Lower bounds from smaller clusters, for d π⁺ K⁻ π⁻

Four point charges move in continuous three-dimensional space, with H = Σ pᵢ²/2mᵢ + Σᵢ<ⱼ qᵢqⱼ/rᵢⱼ and ħ = 1. Particles 1 to 4 are d, K⁻, π⁺, π⁻, with charges +1, −1, +1, −1 and masses 17.75, 4.672, 1.321, 1.321 in muon masses, so that energies are in muonic hartree. Only Coulomb forces act, and nothing decays. E is the bottom of the spectrum, at zero total momentum. Labels such as 12 name groups of particles. Bound E by splitting H.

Bounds are rounded outwards (lower ones down, upper ones up), with the hydrogen molecules' inverse masses and each ν in the sums over pairs rounded down. Gaps, and percentages of them, come from the printed numbers.

If H is split into pieces, E is at least the sum of their ground energies. An attraction −g/r with kinetic energy νk²/2, where the momentum k is conjugate to the separation, has the ground energy −g²/(2ν). An isolated pair has ν = 1/mᵢ + 1/mⱼ:
attracting pairs | g | ν | energy alone
12 | 1 | 1/17.75 + 1/4.672 | −1.849
14 | 1 | 1/17.75 + 1/1.321 | −0.6147
23 | 1 | 1/4.672 + 1/1.321 | −0.5149
34 | 1 | 1/1.321 + 1/1.321 | −0.3303

Drop the repulsions (13, 24) and divide each particle's kinetic energy equally among its attractions. Rounded down, the pairs get ν₁₂ = 0.1351; ν₁₄ = 0.4066; ν₂₃ = 0.4855; ν₃₄ = 0.7570, so E ≥ −½[1/0.1351 + 1/0.4066 + 1/0.4855 + 1/0.7570] ≥ −6.6211. Better, particle 1 gives all to 12; 2 gives all to 12; 3 gives 0.67 to 23 and 0.33 to 34; 4 gives 0.67 to 14 and 0.33 to 34. Then ν₁₂ = 0.2703; ν₁₄ = ν₂₃ = 0.5071; ν₃₄ = 0.4996, and E ≥ −½[1/0.2703 + 2 × 1/0.5071 + 1/0.4996] ≥ −4.8226.

At zero total momentum p₁ can be eliminated, and any combination Σcₙpₙ with cⱼ − cᵢ = 1 (and c₁ = 0) is conjugate to the separation of i and j. A semidefinite program picks
k₁₂ = p₂ + 0.39p₃ + 0.2p₄, ν₁₂ = 0.261
k₁₄ = 0.04p₂ + 0.22p₃ + p₄, ν₁₄ = 0.607
k₂₃ = −0.1p₂ + 0.9p₃ + 0.16p₄, ν₂₃ = 0.646
k₃₄ = −0.02p₂ − 0.53p₃ + 0.47p₄, ν₃₄ = 0.779
To three decimals, Σνk² is 0.269p₂² + 0.811p₃² + 0.806p₄² + 0.114p₂·p₃ + 0.118p₂·p₄ + 0.106p₃·p₄, and twice the kinetic energy is 0.27p₂² + 0.813p₃² + 0.813p₄² + 0.113p₂·p₃ + 0.113p₂·p₄ + 0.113p₃·p₄. Unrounded, the latter minus the former is positive semidefinite. So E ≥ −½[1/0.261 + 1/0.607 + 1/0.646 + 1/0.779] ≥ −4.1553.

A triple can also keep part of a repulsion. Each takes a positive part of the kinetic form, which fixes its three ν (rounded here, with their shares of the isolated values; the rest of each is spent in triples that lack that pair). Its energy is at least inf (hφ)/φ for its Hamiltonian h and any φ > 0 (Barta). Here log φ is a polynomial of 255 terms in compactified distances, and Bernstein expansions verify the infimum. With optimized shares:
124: potential −0.52/r₁₂ − 0.85/r₁₄ + 0.82/r₂₄, with ν₁₂ = 0.1399 (52%), ν₁₄ = 0.3731 (46%), ν₂₄ = 0.2627 (27%). Its pair 14 alone would have −0.9682, and the triple is above −0.97537.
123: potential −0.48/r₁₂ − 0.84/r₂₃ + 0.84/r₁₃, with ν₁₂ = 0.1304 (48%), ν₂₃ = 0.3993 (41%), ν₁₃ = 0.1087 (13%). Its pair 12 alone would have −0.8834, and the triple is above −0.88907.
234: potential −0.16/r₂₃ − 0.5/r₃₄ + 0.18/r₂₄, with ν₂₃ = 0.3210 (33%), ν₃₄ = 0.7492 (49%), ν₂₄ = 0.0896 (9.2%). Its pair 34 alone would have −0.1668, and the triple is above −0.16924.
134: potential −0.15/r₁₄ − 0.5/r₃₄ + 0.16/r₁₃, with ν₁₄ = 0.2975 (37%), ν₃₄ = 0.7345 (49%), ν₁₃ = 0.1195 (15%). Its pair 34 alone would have −0.1702, and the triple is above −0.17119.
So E ≥ −0.97537 − 0.88907 − 0.16924 − 0.17119 ≥ −2.2049.

Alternatively, keep all six forces. At each distance R of its nuclei, a hydrogen molecule's electrons lie above the clamped curve W(R), which includes 1/R and is bounded below separately. Let −ε(s) be the resulting lower bound on the nuclear motion sk²/2 + W, so that ε(0) = 1.1746. Let 2 and 4 play the molecule's electrons, with an inverse mass of at least a = 0.214, and keep only the relative motion of 1 and 3, whose inverse masses, rounded down, add up to ν = 0.81333. Scaling gives s = ν/a ≥ 3.8, and E ≥ −ε/a = −1.0118/0.214 ≥ −4.7281. Better, give a share θ of the whole potential to this molecule, with a = 0.214, and the rest to a second, of opposite charges, in which 1 and 3 play the electrons, with inverse mass b = 0.05633. What is left lets the nuclei vibrate with s = (0.81333 − 2b)/a ≥ 3.2 and (0.971 − 2a)/b ≥ 9.6. So E ≥ −1.0118θ²/a − 1.0118(1 − θ)²/b, whose maximum, near θ = 0.792, is at least −3.7429. The value ε = 1.0118 isn't set by the well, but is all that is proved about W beyond R = 170.

From above, the separately calculated fragments 12 + 34 give E ≤ −2.1795, which 200 correlated Gaussians don't improve. Relative to that energy:
pieces | E ≥ | gap | seconds
pairs, equal shares | −6.6211 | 204% | –
pairs, tuned shares | −4.8226 | 121% | –
pairs, mixed momenta | −4.1553 | 91% | 0.03
triples | −2.2049 | 1.2% | 92
one hydrogen molecule | −4.7281 | 117% | –
two hydrogen molecules | −3.7429 | 72% | –
Thus −2.2049 ≤ E ≤ −2.1795, from the row for triples. Triples close 99% of the gap that pairs leave.

The rest is uncertified. The triples' own trial energies add up to −2.1891, so up to about 62% of their gap comes from bounding them, and the rest from the splitting. With the repulsions dropped, the best triples would give about −4.05. The last column is the loss, relative to |E|, of the best splitting without that triple and its copies.
triple | loss without it
124 | 21%
123 | 20%
234 | 2.3%
134 | 1.7%